The order of the low levels of BeLiHe⁷⁺ (line, R = 1.5 bohr)

Two electrons move in the continuum around fixed nuclei: Be, He and Li lie on a line in that order, with spacing R, where R = 1.5. In atomic units Ĥ = h₁ + h₂ + 1/r₁₂, with h = −∇²/2 − 4/r_Be − 2/r_He − 3/r_Li. Energies omit the nuclear repulsion, 6/1.5 + 8/1.5 + 12/3 ≈ 13.333. The point group is C∞v, of whose rotations about the z axis only multiples of 45° are used to sort the states. Levels are numbered 1¹Σ⁺, 2¹Σ⁺, … in each sector. How much of their order can be proved?

Bounds are rounded outwards (lower ones down, upper ones up). Gaps come from the printed numbers.

The states of h below −2.07 are counted by the eigenvalues above 1 of its Birman–Schwinger kernel. Expanding that in 1950 Sturmians, with a bound on the rest, shows that eigenvalue number 25 is at most 0.972, so there are only 24: 10×σ + 5×π + 2×δ. Gaussian orbitals |i⟩ approximate those, and 3×σ + 2×π more allow for correlation. Bounds on their residuals prove h ≥ Σ eᵢ|i⟩⟨i| − 2.07(1 − P), where P projects on all 31. These are the main ones used below, with their radius about the centre of charge, their mean inverse distance from each kind of centre (which shows where they sit) and their e:

orbital | √⟨r²⟩ | ⟨1/r_Be⟩ | ⟨1/r_He⟩ | ⟨1/r_Li⟩ | e
1σ | 1.38 | 3.98 | 0.68 | 0.34 | −10.357
2σ | 1.60 | 0.38 | 0.88 | 2.67 | −7.286
3σ | 0.972 | 0.74 | 2.00 | 0.99 | −6.388
1π | 1.50 | 0.90 | 0.77 | 0.43 | −4.358
4σ | 1.3 | 1.01 | 1.04 | 0.71 | −4.096
2π | 1.8 | 0.61 | 0.69 | 0.70 | −3.689

Without repulsion a configuration has its bare energy, the sum of its e. A state with an electron outside P is only known to lie above −10.357 − 2.07 = −12.427, a ceiling on every bound from these orbitals. Bazley's projection restores part of the repulsion: by Cauchy–Schwarz, 1/r₁₂ is at least the operator that is (Q r₁₂ Q)⁻¹ on a set Q of configurations and 0 elsewhere, so that replacement lowers every level. Here Q holds all 961 products, and the true Ĥ in the same space gives upper bounds (16 s). Each gap is relative to the level's distance below the one-electron ion at −10.349.

level | leading configuration (uncertified) | its bare energy | lower | upper | gap
1¹Σ⁺ | (1σ)² 97% | −10.357 − 10.357 = −20.714 | −18.628 | −18.362 | 3.3%
1³Σ⁺ | 1σ 2σ 99% | −10.357 − 7.286 = −17.643 | −17.275 | −17.264 | 0.16%
2¹Σ⁺ | 1σ 2σ 98% | −10.357 − 7.286 = −17.643 | −17.273 | −17.261 | 0.17%
2³Σ⁺ | 1σ 3σ 98% | −10.357 − 6.388 = −16.745 | −16.086 | −16.067 | 0.33%
3¹Σ⁺ | 1σ 3σ 96% | −10.357 − 6.388 = −16.745 | −16.039 | −16.000 | 0.69%
1³Π | 1σ 1π 84% | −10.357 − 4.358 = −14.715 | −14.003 | −13.983 | 0.55%
1¹Π | 1σ 1π 78% | −10.357 − 4.358 = −14.715 | −13.979 | −13.953 | 0.72%
3³Σ⁺ | 1σ 4σ 95% | −10.357 − 4.096 = −14.453 | −13.703 | −13.666 | 1.1%
4¹Σ⁺ | 1σ 4σ 90% | −10.357 − 4.096 = −14.453 | −13.613 | −13.520 | 2.9%
2³Π | 1σ 2π 79% | −10.357 − 3.689 = −14.046 | −13.467 | −13.440 | 0.87%

The same calculation puts every other level at −13.428 or above, so exactly 4·1 + 1·2 + 3·3 + 2·6 = 27 states lie lower, counting each level's spin and spatial degeneracy. The proved order is 1¹Σ⁺ < {1³Σ⁺, 2¹Σ⁺} < 2³Σ⁺ < 3¹Σ⁺ < 1³Π < 1¹Π < 3³Σ⁺ < 4¹Σ⁺ < 2³Π, with overlapping enclosures in braces.

Separate Temple–Lehmann bounds with correlated Gaussians narrow 1¹Σ⁺ to [−18.3802524, −18.3802094], 1³Σ⁺ to [−17.265187, −17.265065] and 1³Π to [−13.98849, −13.98551].

Where one configuration makes up at least half of both a triplet and a singlet of the same symmetry, the best of these enclosures test Hund's rule. The means are those of the pure configuration in each spin:

configuration | levels | ⟨r₁₂⟩ | ⟨1/r₁₂⟩ | singlet − triplet | lower level
1σ 2σ | 1³Σ⁺, 2¹Σ⁺ | 2.81, 2.81 | 0.379, 0.384 | [−0.007935, 0.004187] | undecided
1σ 3σ | 2³Σ⁺, 3¹Σ⁺ | 1.74, 1.71 | 0.677, 0.748 | [0.028, 0.086] | triplet
1σ 1π | 1³Π, 1¹Π | 1.47, 1.42 | 0.833, 0.940 | [0.00651, 0.03549] | triplet
1σ 4σ | 3³Σ⁺, 4¹Σ⁺ | 1.60, 1.55 | 0.825, 1.01 | [0.053, 0.183] | triplet